11 repelling beads joined by 10 springs into a tree

Classical beads a to k move in three dimensions. Each of the springs ab, bc, bk, cd, de, di, dj, ef, fg, fh has the energy r²/2, and each of the 55 pairs of beads adds 1/r, r being their distance. Springs can cross. Enclose the lowest energy E₀.

Bounds are rounded outwards (lower ones down, upper ones up), the best c down, and energies in other dimensions up. Unless stated otherwise, gaps come from the printed bounds.

For any w > 0, 1/r ≥ m(w) − wr²/2 with m = (3/2)w^(1/3), and equality at w = 1/r³. Giving each pair a weight w leaves Σ m(w) plus a quadratic form in the positions, with the matrix Ω = L − L(w), where L is the springs' graph Laplacian and L(w) that of the weights. So Ω ⪰ 0 proves E₀ ≥ Σ m(w).

Equal weights. The degrees are 1, 3, 2, 4, 2, 3, 1, 1, 1, 1, 1, and det(λ − L) = λ(λ − 1)³(λ³ − 6λ² + 8λ − 1)(λ⁴ − 11λ³ + 38λ² − 43λ + 11). Its lowest nonzero root, 0.1392, must cover the eigenvalue 11w of L(w), so w = 0.01265 (rounded down) and E₀ ≥ 19.22.

Paths. There are 10, 14, 10, 13, 4, 4 pairs at graph distances D = 1, 2, 3, 4, 5, 6. Try w = c/D³. By Cauchy–Schwarz a pair's r² is at most D times the sum of r² along a shortest path, so it loads each spring there by c/D², shared equally among such paths. The loads, divided by c, are
cd de: 1 + 4/4 + 6/9 + 9/16 + 4/25 + 4/36 = 3.5003
bc ef: 1 + 3/4 + 5/9 + 7/16 + 4/25 + 4/36 = 3.0142
di dj: 1 + 3/4 + 2/9 + 4/16 = 2.2222
ab bk fg fh: 1 + 2/4 + 1/9 + 3/16 + 1/25 + 2/36 = 1.8942
Loads up to 1 keep Ω ⪰ 0, so c ≈ 0.2857. The unrounded c gives m ≈ 0.9879, 0.4940, 0.3293, 0.2470, 0.1976, 0.1647 and E₀ ≥ 24.74. Testing Ω directly allows c = 0.3645, for 26.84.

Free weights. E is convex in the Gram matrix of the beads, so its minimum in 10 dimensions is easy to find, and its unrounded distances give the best w, here rounded down.
pairs | D | r | w | m | r in 3D
ab bk fg fh | 1 | 1.224 | 0.545 | 1.2252 | 1.22
bc ef | 1 | 1.530 | 0.279 | 0.9802 | 1.53
cd de | 1 | 1.678 | 0.211 | 0.8930 | 1.68
di dj | 1 | 1.258 | 0.502 | 1.1921 | 1.26
ac ck eg eh | 2 | 2.525 | 0.062 | 0.5937 | 2.53
ak gh | 2 | 1.798 | 0.171 | 0.8326 | 1.79
bd df | 2 | 3.207 | 0.0303 | 0.4676 | 3.21
ce | 2 | 3.162 | 0.0316 | 0.4742 | 3.16
ci cj ei ej | 2 | 2.291 | 0.0831 | 0.6546 | 2.29
ij | 2 | 2.007 | 0.123 | 0.7460 | 1.99
ad dg dh dk | 3 | 4.136 | 0.0141 | 0.3624 | 4.14
be cf | 3 | 4.647 | 0.00996 | 0.3227 | 4.65
bi bj fi fj | 3 | 3.660 | 0.0204 | 0.4099 | 3.66
ae cg ch ek | 4 | 5.538 | 0.00588 | 0.2707 | 5.54
ai aj gi gj hi hj ik jk | 4 | 4.536 | 0.0107 | 0.3305 | 4.34–4.74
bf | 4 | 6.089 | 0.00442 | 0.2462 | 6.09
af bg bh fk | 5 | 6.948 | 0.00298 | 0.2159 | 6.95
ag ah gk hk | 6 | 7.786 | 0.00211 | 0.1924 | 7.68–7.89
Ω has the diagonal 0.173, 1.54, 1.166, 2.457, 1.166, 1.54, 0.173, 0.173, 0.125, 0.125, 0.173, and exact elimination finds only the positive pivots 0.173, 0.346, 0.243, 0.508, 0.446, 0.697, 0.001, 0.0004, 0.001, 0.0003. So E₀ ≥ 29.186. Weights of 14 digits (0.01 s) give 29.2014, and with the best of 150 descents in 3D,
29.2014 ≤ E₀ ≤ 29.2067.

Relative to the upper bound, the gap is 34% with equal weights, 15% with paths, 8.1% with the best c and 0.018% with free weights. The relaxed optimum spans 5 dimensions (numerically), with Σx² = 82.5, 6.04, 2.01, 1.62, 1.62 along its principal axes. The trial has Σx² = 82.5, 6.15, 5.20. Of the gap, from unrounded values, 0.1% is the quadratic form Ω, and the tangents lose 99.9%, led by the rows of ai (96.2%) and ag (2.6%). The best energies found in 1D (34.0643) and in 2D (29.2902) obey the same bound.